Is there a gap in a qubit chain with the moves 010 ↔ 100 and 101 ↔ 110?

Each site of an infinite chain has the states |0⟩, |1⟩, and H = Σhᵢ, where hᵢ acts on 3 consecutive sites as P₁ + P₂ + P₃, with orthogonal projectors on
P₁: 2|010⟩ − 3|100⟩
P₂: |101⟩ − 2|110⟩
P₃: |001⟩
Bound Δ, the infimum of the positive spectrum over all finite defects and domain walls between zero-energy states.

All bounds are rounded outwards (lower ones down, upper ones up). The percentage width comes from the printed bounds, as does the percentage after “at least”, which is rounded down.

The moves conserve the count N(1). Up to period 3, the repeating patterns on which no term acts are 0 and 1.

Upper bounds. H maps a finite defect in such patterns only to other shapes and positions of it, and any positive level among these is at least Δ (z is the Bloch phase per step, tried at ±1). A search of hundreds of defects for low levels gave these examples:
- …000 1 000… only hops, in steps of 1. On it 13H = 26 − 6z − 6z⁻¹. At z = 1 this is 14/13.
- …000 111… cannot move. On it H = 1.
- …111 0 111… only hops, in steps of 1. On it 5H = 5 − 2z − 2z⁻¹. At z = 1 this is 1/5.

On 4 sites, h₁+h₂ splits the strings on which it acts into connected classes:
0001 (and 1 more with this spectrum): 1
0010 0100 1000: [[17,−6,0], [−6,13,−6], [0,−6,9]]/13, characteristic polynomial (x − 1)(169x² − 338x + 81), eigenvalues (13 − 2√22)/13, 1, (13 + 2√22)/13
0101 0110 1001: [[33,−26,−30], [−26,52,0], [−30,0,110]]/65, characteristic polynomial (x − 1)(65x² − 130x + 16), eigenvalues (65 − 7√65)/65, 1, (65 + 7√65)/65
1010 1100: [[33,−56], [−56,97]]/65, characteristic polynomial 65x² − 130x + 1, eigenvalues (65 − 8√65)/65, (65 + 8√65)/65
1011 1101 1110: [[1,−2,0], [−2,5,−2], [0,−2,4]]/5, eigenvalues 0, 3/5, 7/5

On 5 sites, h₁+h₂+h₃ has these classes:
00001 (and 2 more with this spectrum): 1
00010 00100 01000 10000: [[17,−6,0,0], [−6,26,−6,0], [0,−6,13,−6], [0,0,−6,9]]/13, characteristic polynomial (x − 1)(169x³ − 676x² + 721x − 162), eigenvalues 0.306, 1, 1.32, 2.37
00101 00110 01001 10001: [[98,−26,−30,0], [−26,117,0,0], [−30,0,130,−30], [0,0,−30,110]]/65, characteristic polynomial (x − 1)(x − 2)(845x² − 3380x + 3148), eigenvalues 1, 1.48, 2, 2.52
01010 01100 10010 10100 11000: [[53,−56,−30,0,0], [−56,97,0,0,0], [−30,0,130,−30,0], [0,0,−30,78,−56], [0,0,0,−56,97]]/65, eigenvalues 0.127, 0.417, 1.77, 2.14, …
01011 01101 01110 10011: [[33,−26,0,−30], [−26,65,−26,0], [0,−26,52,0], [−30,0,0,110]]/65, characteristic polynomial 325x⁴ − 1300x³ + 1653x² − 706x + 64, eigenvalues 0.123, 0.621, 1.38, 1.88
10101 10110 11001 11010 11100: [[46,−26,−56,0,0], [−26,65,0,−26,0], [−56,0,162,0,0], [0,−26,0,85,−56], [0,0,0,−56,97]]/65, eigenvalues 0.132, 0.479, 1.21, 2.32, …
10111 11011 11101 11110: [[1,−2,0,0], [−2,5,−2,0], [0,−2,5,−2], [0,0,−2,4]]/5, characteristic polynomial x(x − 1)(25x² − 50x + 17), eigenvalues 0, (5 − 2√2)/5, 1, (5 + 2√2)/5

A short certificate, checked exactly, is M = 0.28{h₁,h₂} + 0.38{h₂,h₃} + 0.2{h₃,h₄} + 0.14{h₄,h₅} + 0.2{h₁,h₃} + 0.6{h₂,h₄} + 0.2{h₃,h₅} + 0.6{h₁,h₄} + 0.4{h₂,h₅} + {h₁,h₅} + ΣᵢΣ_P aᵢ(P) Pᵢ ≥ 0, where h = ΣP:
projector | a₁, a₂, a₃, a₄, a₅ | 1 − Σa
P₁ | 0.3, 0.35, 0.2, 0.04, −0.05 | 0.16
P₂ | 0.1, 0.25, 0.25, 0.2, 0.04 | 0.16
P₃ | 0.01, 0.25, 0.4, 0.15, 0.03 | 0.16
The anticommutators have total weight 1 at each distance up to 4, as in H², and farther terms commute and have products ≥ 0. So the translates of M add up to at most H² − 0.16H, and Δ ≥ 0.16.

Lower bounds. Let εₘ be the least nonzero level of m consecutive terms with open ends. Terms more than 2 apart commute, so their products are ≥ 0, and ‖h‖ ≤ 1. Squaring the block and adding its translates, as Knabe did, then gives Δ ≥ (mεₘ − 2²)/(m − 2), which no length below makes positive. More flexibly, a semidefinite program makes Σᵢⱼhᵢhⱼ/(m − |i − j|) − γΣhᵢ/m + Y⊗1 − 1⊗Y ≥ 0 on the block, where Y acts on the excited states of m − 1 terms, within each class of strings that they connect. Over all translates Y cancels and only distant products are missing, so H² ≥ γH and Δ ≥ γ.
m | largest matrix | εₘ ≥ | in the class of | unknowns in Y | γ | seconds
3 | 5 | 0.1225 | 01011 | 20 | 0.0514 | 0.04
4 | 9 | 0.1193 | 010111 | 69 | 0.199999 | 0.08
5 | 14 | 0.1182 | 0101111 | – | not run | 0.01
6 | 28 | 0.1177 | 01011111 | – | not run | 0.03
7 | 48 | 0.1175 | 010111111 | – | not run | 0.04
8 | 90 | 0.1175 | 0101111111 | – | not run | 0.07
9 | 165 | 0.1174 | 01011111111 | – | not run | 0.2

What mattered at m = 4. Each version of that inequality is limited by a worst block state (uncertified), whose products at distance 0, 1, … add up to about the best γ, in units of its energy. With Y = 0 it has 7, 29, 58, 6% of its energy on successive terms, whereas Y forces equal shares.
version | % of its energy in the leading parts of h | products by distance | γ
Y = 0 | P₃: 55, P₁: 30, P₂: 15 | 1.000, −0.614, −0.795, 0.0004 | none
no products beyond distance 2 | P₂: 100 | 1.000, −0.800, ≈0 | 0.199999
full | P₂: 100 | 1.000, −0.800, ≈0, ≈0 | 0.199999

So 0.199999 ≤ Δ ≤ 1/5, a width of under 0.001% of the upper bound. The level ε₉ ≤ 0.1175, with 46, 49, 3, 1, 1, <1, <1, ≈0, ≈0% of its energy on successive terms, lies at least 41% below Δ: the ends put it inside the bulk gap.